An interlayer exciton

The carriers' planes are d = 5 apart, so v = 1/√(r² + 25). In excitonic units the relative motion in the continuum plane has H = −½∇² + V, with V = −v. Enclose E, the third level with angular momentum m = 0.

Bounds are rounded outwards (lower ones down, upper ones up), and coefficients so as to lower each tangent and raise the parabola. Gaps and percentages come from the printed numbers.

Near 0, v ≈ 0.2 − 0.004r², and far out v ≈ 1/r − 12.5/r³. Since V ≥ −1/r, the Coulomb level with two nodes, n = 5/2, gives E ≥ −1²/(2·2.5²) = −2/25. V is convex in 1/r, so it lies above its tangent at r = 9, −0.023 − 0.668/r. Hence E ≥ −0.023 − 0.668²/(2·2.5²) ≥ −0.0587. V is concave in r², so it lies below the parabola −0.05598 + 0.00002694r² that touches at r = 26. Its frequency is ω = √0.00005388, so E ≤ −0.05598 + 5ω ≤ −0.01927.

Some values, each from the unrounded v:
r | r·v | V | tangent | parabola
0.6 | 0.119 | −0.199 | −1.14 | −0.0560
2 | 0.371 | −0.186 | −0.357 | −0.0559
5 | 0.707 | −0.141 | −0.157 | −0.0553
10 | 0.894 | −0.0894 | −0.0898 | −0.0533
20 | 0.970 | −0.0485 | −0.0564 | −0.0452
30 | 0.986 | −0.0329 | −0.0453 | −0.0317
50 | 0.995 | −0.0199 | −0.0364 | 0.0114
100 | 0.999 | −0.00999 | −0.0297 | 0.213

Temple's E ≥ ⟨H⟩ − variance/(ρ − ⟨H⟩) needs a floor ρ under all but three levels of m = 0. The tangent at r = 14, with n = 7/2, gives −0.00761 − 0.8353²/(2·3.5²) ≥ −0.03609, which is below E. Counting nodes in a staircase below V gives ρ = −0.0227.

Lehmann's and Ritz's bounds from (1 + αr)exp(−αr), with a geometric sequence of α chosen afresh in each row. The moments (uncertified) are Ritz's, and the variance is that of the mixture with the highest Temple bound. Gaps are relative to the binding at the best upper bound.
functions | first α | ratio | ⟨r⟩ | ⟨v⟩ | variance | lower | upper | gap/binding | seconds, given the α
3 | 0.15 | 1.2 | 28.2 | 0.0413 | 4.9e-5 | −0.0375 | −0.0321 | 0.15 | 0.04
4 | 0.2 | 1.3 | 20.7 | 0.0574 | 5.3e-6 | −0.03563 | −0.03521 | 0.012 | 0.05
5 | 0.2 | 1.3 | 20.9 | 0.0569 | 7.1e-7 | −0.035258 | −0.035218 | 0.0011 | 0.05
7 | 0.2 | 1.2 | 20.5 | 0.0575 | 3.9e-7 | −0.0352389 | −0.0352346 | 1.2e-4 | 0.06
10 | 0.2 | 1.2 | 20.5 | 0.0575 | 1.1e-8 | −0.03523593 | −0.03523580 | 3.7e-6 | 0.09
14 | 0.1 | 1.2 | 20.5 | 0.0575 | 6.2e-12 | −0.03523583761 | −0.03523583714 | 1.3e-8 | 0.1

So −0.03523583761 ≤ E ≤ −0.03523583714. Half of the variance comes from r < 15 with three functions, and from r < 7.0 with 14. Relative to the binding energy, the earlier lower bounds fall short of the best upper one by 127% (Coulomb) and 67% (tangent).

Some low levels:
m, level | tangent | parabola | lower | upper
0, 1 | −0.159 | −0.1248 | −0.133017 | −0.133016
1, 1 | −0.0974 | −0.0754 | −0.085630 | −0.085629
0, 2 | −0.0974 | −0.0455 | −0.062897 | −0.062896
2, 1 | −0.0587 | −0.0455 | −0.054241 | −0.054240
1, 2 | −0.0587 | −0.0287 | −0.044664 | −0.044663
0, 3 | −0.0587 | −0.01927 | −0.035236 | −0.035235
So 2p lies at least 0.0227 below 2s, with which 1/r makes it degenerate. The first two s levels' upper bounds give binding energies in the ratio 2.1, against 9 for 1/r.